Zero-point energy of ⁷Li¹¹B⁻ from local energies

The ⁴Σ⁻ state of ⁷Li¹¹B⁻, not rotating and with electron spin ignored, is modelled in cm⁻¹ on the whole line by

H = −7.71 d²/dx² + V, V = 7930y² + 300y³ + 200y⁴, y = 1 − e⁻ˣ < 1.

Here x = 1.4(r − 2.103) for a bond length r in Å, and the reduced mass 4.2852 u gives the kinetic coefficient K = 7.71. V was fitted to B3LYP/def2-TZVPPD energies from 1.75 to 2.83 Å (rms error 9 cm⁻¹ about its unrounded minimum) and made to keep a single well outside that range; the rounded numbers define H.

Enclose the lowest eigenvalue E₀, and test the spectroscopic formulas for ⁷Li¹¹B⁻ against it. All claims are about this model, not about experiment.

Bounds, including any figure marked "at least", are rounded outwards (lower ones down, upper ones up). Slacks and percentages come from the printed numbers.

Expanding, V = 7930(x² − 0.9622x³ + 0.5518x⁴ + …). Perturbation theory then gives levels Y₀₀ + ωₑ(v + ½) − ωₑxₑ(v + ½)², with ωₑ = 2√(7.71·7930) = 494.53129, ωₑxₑ = 7.00150 and Dunham's constant Y₀₀ = 0.03405.

A Morse curve D(y − η)² has levels (2v + 1)√(KD)(1 − η) − K(v + ½)². With D = 7828 and η = −0.00051, V minus that curve is about −0.002036 − 7.985y + 102y² + 300y³ + 200y⁴, which is at least −0.15 (lowest at y = 0.034). So

E₀ ≥ √(7.71·7828)·1.00051 − 7.71/4 − 0.15 ≥ 243.7.

For A = d/dx + W(y), H = K A†A + U with U = V − KW² + K(1 − y)dW/dy, so E₀ ≥ min U. A linear W repeats the Morse comparison. A term wy² in W would cancel the 300y³ at w ≈ 0.607, and keeps U bounded below for |w| < √(200/7.71) = 5.09. Take

W = −0.4811 + 32.073y + 0.606y²,
U ≈ 245.4983 − 0.002771y − 5.951y² + 0.2932y³ + 197.2y⁴.

U has minima 245.4532 at y = −0.123 and 245.4536 at y = 0.122, so E₀ ≥ 245.453. That removes 95% of the Morse bound's slack. It is still 0.095 under the best upper bound below, 245.548019. In an uncertified grid solution the discarded K⟨A†A⟩ accounts for 0.00011 cm⁻¹, and the rest is the mean of U above the bound.

From above, take φ = exp(−31.63x − 32.1e⁻ˣ). Integrating by parts, 64.2⟨yⁿ⁺¹⟩ = (0.94 − n)⟨yⁿ⟩ + n⟨yⁿ⁻¹⟩, so ⟨y⟩ = 0.01464, ⟨y²⟩ = 0.015562640, ⟨y³⟩ = 0.0001992 and ⟨y⁴⟩ = 0.00072084. The kinetic energy is 7.71·31.63/2, and

E₀ ≤ ⟨H⟩ ≈ 121.93365 + 123.41174 + 0.05975 + 0.14417, at most 245.5494.

The local energy Hφ/φ ≈ 245.79 − 14.85y − 14.46y² + 300y³ + 200y⁴ has variance σ² = 1.8397. Also V ≥ 7850(y + 0.002)² − 3, which puts E₁ above 719.1. Temple's inequality, E₀ ≥ ⟨H⟩ − σ²/(E₁ − ⟨H⟩), then lowers ⟨H⟩ by 1.8397/(719.1 − 245.5494) ≈ 0.00388, to E₀ ≥ 245.5454.

Now multiply φ by a polynomial F(y). Any positive ψ gives Barta's bound E₀ ≥ min Hψ/ψ, which is the factorization with W = −ψ′/ψ; a linear program chooses F for it. Temple's bound uses the F of lowest energy (Ritz's). Each slack is the distance below 245.548019, relative to the anharmonic shift |E₀ − ωₑ/2| = 1.72.

degree ≤ | Barta | slack | Temple | slack | Ritz (upper) | time
0 | 137.2 | 6300% | 245.5454 | 0.15% | 245.5494 | 200 ms
2 | 244.4 | 67% | 245.5457 | 0.13% | 245.5493 | 400 ms
4 | 245.32 | 13% | 245.547980 | 0.0023% | 245.548027 | 400 ms
6 | 245.5386 | 0.55% | 245.548017 | 0.00012% | 245.548019 | 600 ms
8 | 245.54772 | 0.017% | 245.548018 | 5.8×10⁻⁵% | 245.548019 | 1.2 s

Barta's certificate for degree ≤ 6 is F = 1 + 0.011505y + 0.01648y² − 0.1875y³ − 0.245y⁴ − 0.177y⁵. Its local energy dips to 245.53900 at y = −0.261, 245.53860 at y = −0.022 and 245.53879 at y = 0.184, while φ has an rms width of 0.12 in y. Sturm's theorem shows that neither F nor (H − 245.5386)(Fφ)/φ has a root with y ≤ 1.

Barta's bound passes Temple's for φ alone at degree 8. For ⁷Li¹¹B⁻ the best enclosure is 245.548018 ≤ E₀ ≤ 245.548019 cm⁻¹. Hence ωₑ/2 = 247.27 is too high by at least 1.7, ωₑ/2 − ωₑxₑ/4 = 245.5153 is too low by at least 0.032 and ωₑ/2 − ωₑxₑ/4 + Y₀₀ = 245.54932 is too high by at least 0.0012.

Gaps and ratios use the printed bounds unless stated. Intermediate decimals and uncertified values are each rounded from full precision. The final lower bound is the table's at degree 8, and the worked certificates are lower rungs.